Bounds from closed walks for the Falicov–Kimball model on the body-centred cubic lattice at n = 1

Spin-½ electrons move on an infinite three-dimensional lattice. The bond vectors, in the lattice basis, are (1,0,0), (0,1,0), (0,0,1), (1,1,1). Each site has eight bonds.

  H = −Σ_bonds t↑ T↑_ij + Σ_sites U d_i,

with T↑_ij = c†_i↑ c_j↑ + h.c., n_i = n_i↑ + n_i↓ and d_i = n_i↑ n_i↓. Here t↑ = 1 and U = 6. There is n = 1 electron per site, with any magnetization, and e is the ground-state energy per site. What do closed walks prove about e and ⟨d⟩?

Bounds are rounded outwards (lower ones down, upper ones up). Gaps come from the printed bounds.

The Langer–Mattis bound. The lattice is bipartite, so averaging over particle–hole conjugation makes every ⟨n_iσ⟩ = ½. Then b_iσ = (2n_i,−σ − 1)c_iσ has {b, b†} = 1 and ⟨{c, b†}⟩ = 0, so c and b obey Pauli's principle as two orbitals would. Since d = (c†b + b†c)/4 + n_σ/2, H is quadratic in them apart from U/4 per site, and a level ε of the spin-up hopping matrix gives the block [[ε, 1.5], [1.5, 0]] for spin up, which takes all of U. Filling the negative levels gives
  e ≥ 1.5 − avg √(0.25ε² + 2.25),
where avg is the mean over that matrix's spectrum. Freezing the down spins on either sublattice, with equal probability, puts the up spins in a staggered potential ±3, so
  e ≤ 1.5 − avg √(0.25ε² + 2.25). The two expressions agree, so this is the exact energy.

The band is ε = −2 cos k₁ − 2 cos k₂ − 2 cos k₃ − 2 cos(k₁ + k₂ + k₃). Let w count the walks of j steps to each site. Then Σw², averaged over the start, is M_2j = avg ε^2j.
  From the origin, by j:
    1: 1 on (−1,−1,−1), (−1,0,0), (0,−1,0), (0,0,−1), (0,0,1), (0,1,0), (1,0,0), (1,1,1). Σw² = 8.
    2: 8 on (0,0,0); 4 on 6 sites; 2 on 12 sites; 1 on 8 sites. Σw² = 216.
    3: 27 on 8 sites; 9 on 24 sites; 3 on 24 sites; 1 on 8 sites. Σw² = 8000.
    4: 216 on (0,0,0); 144 on 6 sites; 96 on 12 sites; 64 on 8 sites; 36 on 6 sites; 24 on 24 sites; 16 on 24 sites; 6 on 12 sites; 4 on 24 sites; 1 on 8 sites. Σw² = 343000.
    5: 1000 on 8 sites; 500 on 24 sites; 250 on 24 sites; 125 on 8 sites; 100 on 24 sites; 50 on 48 sites; 25 on 24 sites; 10 on 24 sites; 5 on 24 sites; 1 on 8 sites. Σw² = 16003008.
    6: 8000 on (0,0,0); 6000 on 6 sites; 4500 on 12 sites; 3375 on 8 sites; 2400 on 6 sites; 1800 on 24 sites; 1350 on 24 sites; 720 on 12 sites; 540 on 24 sites; 400 on 6 sites; 300 on 24 sites; 225 on 24 sites; 216 on 8 sites; 120 on 24 sites; 90 on 48 sites; 36 on 24 sites; 20 on 12 sites; 15 on 24 sites; 6 on 24 sites; 1 on 8 sites. Σw² = 788889024.
So M_2 = 8, M_4 = 216, M_6 = 8000, M_8 = 343000, M_10 = 16003008 and M_12 = 788889024.

In x = ε², the square root has negative even derivatives and positive odd ones. So Gauss's quadrature overestimates its mean, and Radau's, with an extra node at x = 0, underestimates it.
  One Gauss node, at M_2: e ≥ 1.5 − √(0.25 × 8 + 2.25) ≥ −0.5616.
  One Radau node, at M_4/M_2 = 27 with weight M_2²/M_4 = 8/27: 1.5 − (19/27) × 1.5 − (8/27)√(0.25 × 27 + 2.25) gives e ≤ −0.4444.
More nodes are zeros of the orthogonal polynomials P_(j+1) = εP_j − a_j P_(j−1), with a_j = 8, 19, 271/19, 89161/5149, ≈15.008, ≈16.834. Numbers marked ≈ are rounded from exact fractions, which the later steps use. An equation with ≈ has rounded coefficients, and the nodes solve the exact one. Each sum is of weight × square root, and its bound is certified from unrounded values.
  Gauss, to M_6: 19x² − 784x + 2168 = 0 at 2.98061 and 38.28255; 0.85782 × 1.73065 + 0.14218 × 3.43812 ≈ 1.97342, so e ≥ −0.4735.
  Radau, to M_8: 271x² − 15875x + 157625 = 0 at 12.66912 and 45.91021; 0.56565 × 1.50000 + 0.35922 × 2.32751 + 0.07513 × 3.70507 ≈ 1.96293, so e ≤ −0.4629.
  Gauss, to M_10: x³ − 73.588x² + 1200.9x − 1712.5 ≈ 0 at 1.57469, 21.55197 and 50.46094; 0.74485 × 1.62594 + 0.20921 × 2.76369 + 0.04594 × 3.85555 ≈ 1.96640, so e ≥ −0.4664.
  Radau, to M_12: x³ − 90.422x² + 2187.1x − 11504 ≈ 0 at 7.26891, 29.49501 and 53.65806; 0.48145 × 1.50000 + 0.36027 × 2.01674 + 0.12878 × 3.10222 + 0.02950 × 3.95784 ≈ 1.96501, so e ≤ −0.4650.
Walks of 16 steps give −0.46552 ≤ e ≤ −0.46530, and of 24 or 32 steps give −0.46537 ≤ e ≤ −0.46536, in 0.2 s.

Anderson's bound instead spreads one cell of H − μN over equivalent terms of an operator h on the sites 000 011 101 110 111 222, numbered from 1, and takes its lowest level over all particle numbers. Sites are named by position, so 100 is the site at (1,0,0). The best weights, at μ = 3, round to
  h = −4(T↑_15 + T↑_25 + T↑_35 + T↑_45 + T↑_56)/5 + 6 d_5 − 3 n_5.
With 0, 1, 2, … electrons the lowest levels are about 0.00, −3.835, −3.835, −3.835, −3.835, −3.835, −3.835, −3.835, −3.835, −3.835, −3.835, −3.835, 0.00. The proved minimum gives e ≥ −3.83453 + 3 = −0.83453.
Below, U varies, and the best bounds' gap is relative to |upper bound|.
U | Langer–Mattis | cluster | upper bound | gap
1.5 | −0.79235 | −1.45274 | −0.79003 | 0.29%
3 | −0.64499 | −1.18972 | −0.64488 | 0.017%
6 | −0.46537 | −0.83453 | −0.46536 | last digit
12 | −0.29004 | −0.49285 | −0.29003 | last digit
24 | −0.15971 | −0.26100 | −0.15970 | last digit
The cluster is better in no row.

Thus, at U = 6, −0.46537 ≤ e ≤ −0.46536. The lower bound comes from walks of 32 steps, by a separate certificate that is not shown. Since e is concave in U with slope ⟨d⟩, the chord to U = 12 gives ⟨d⟩ ≥ (−0.29004 + 0.46536)/6 ≥ 0.029, and that to U = 3 gives ⟨d⟩ ≤ (−0.46536 + 0.64499)/3 ≤ 0.060. Uncertified, the exact formula's slope is 0.045.